Ground-state energy of a 1:1 mixture of point ions with Z = 1 and 3 in 3 dimensions

Classical point ions of the species P and Q, with charges Z = 1 and 3, fill space in the proportions 1:1. The pair energy is Z_i Z_j/r. A rigid background of charge density −1 neutralizes them, so a formula unit takes the volume 4. Bound E₀, the infimum of the energy per formula unit PQ over all periodic arrangements, with any cell.

Bounds are rounded outwards (lower ones down, upper ones up). Gaps and other differences come from the printed bounds.

Spread each charge over a ball of radius a. That can only lower the repulsions, and the smeared system's field energy is nonnegative. Undoing the self-energy and the change in the background's attraction leaves −3Z²/(5a) − 2πZa²/5 per particle (Onsager, Lieb and Narnhofer). With one radius for all, the best volume is ΣZ²/ΣZ = 10/4, so a = 0.8419 and E₀ ≥ −10.690 (bounds use the unrounded a). It's better to let each cover just the background that it neutralizes, which gives −0.9Z²/a:
species | a | bound per particle | number
P | 0.62035 | −1.45080 | 1
Q | 0.89470 | −9.05332 | 1
The sum is E₀ ≥ −10.5042.

Neutral crystals can coexist as thick slabs, and their energies add. The table gives Ewald energies per particle. It has the pure crystals and the best compounds tried (overall or for this composition), whose free parameters are tuned within a range.
formula | structure type | if unmixed | change | value, at most
P | bcc | – | – | −1.44423
Q | bcc | – | – | −9.01236
PQ | CsCl | −5.22830 | 0.0021 | −5.22624
PQ | rock salt | −5.22830 | 0.031 | −5.19745
PQ | NiAs (c/a = 1.85) | −5.22830 | 0.034 | −5.19433
PQ₂ | MoSi₂ (c/a = 3.48) | −6.48965 | 0.0016 | −6.48803
P₅Q | CaCu₅ (c/a = 0.71) | −2.70559 | −0.0021 | −2.70768
P₁₃Q | NaZn₁₃ | −1.98481 | 0.00018 | −1.98463
The lowest combination with the right composition is (4/5) Q + (1/5) P₅Q, with E ≤ −10.4591. Here P₅Q is P6/mmm with a = 2.356 and c/a = 0.706, Q at (0, 0, 0), P at (1/3, 2/3, 0) and (1/2, 0, 1/2). This state is 0.0451 above the better smearing bound. Overlaps account (from unrounded values) for 4.3% (P–P), 2.1% (P–Q) and 23.5% (Q–Q), and field energy for the rest.

More generally, replace each pair energy by a smooth h_ij(r) that is no larger. If the matrix of Fourier transforms ĥ_ij(k) is positive semidefinite, the sum of h over all pairs and self-pairs is a sum of squares over k, so keeping k = 0 alone gives E₀ ≥ [Σ n_i n_j ∫(h_ij − v_ij)/4 − Σ n_i h_ii(0)]/2, where n = 1, 1 and v_ij is the true pair energy. A semidefinite program takes h_ij as a Gaussian-smoothed pair energy plus a polynomial in r² times a Gaussian, and interval arithmetic verifies it. Its dual is the relaxed optimum, a set of neighbour shells (uncertified, and counted only above 0.02 neighbours) that no crystal need have. The uniform balls aren't among these functions, which is why a low degree can do worse. The table has the nearest shell of each kind of pair. Gaps are relative to the size of the upper bound.
method | P around P | Q around P | Q around Q | lower bound | gap | seconds (per Gaussian width)
one radius | – | – | – | −10.690 | 2.2% | –
own radii | – | – | – | −10.5042 | 0.43% | –
degree 3 | 17.9 at 1.21 | – | 17.3 at 1.71 | −10.5386 | 0.76% | 0.2
degree 7 | 4.25 at 1.13 | 6.37 at 1.40 | 9.93 at 1.66 | −10.4915 | 0.31% | 0.2
degree 15 | 2.25 at 1.13 | 7.63 at 1.39 | 8.77 at 1.66 | −10.4877 | 0.27% | 0.5
degree 25 | 2.17 at 1.13 | 7.68 at 1.39 | 8.73 at 1.66 | −10.4876 | 0.27% | 0.98
So −10.4876 ≤ E₀ ≤ −10.4591. For comparison, Q has 8 Q around Q at 1.57; P₅Q has 4.8 P around P at 1.07, 1.2 Q around P at 1.36 and 2 Q around Q at 1.66.

Do the species mix? For one species with Z = 1 at density 1, the same method proves an energy ε of at least −1.44811 per particle. By scaling, a fully separated state, whatever its crystals, has E ≥ Σ n Z^(5/3) ε ≥ −10.4847, and the pure crystals above give E ≤ −10.4565. No trial state here is below −10.4847, so the bounds only show that mixing saves at most 0.0311 per formula unit.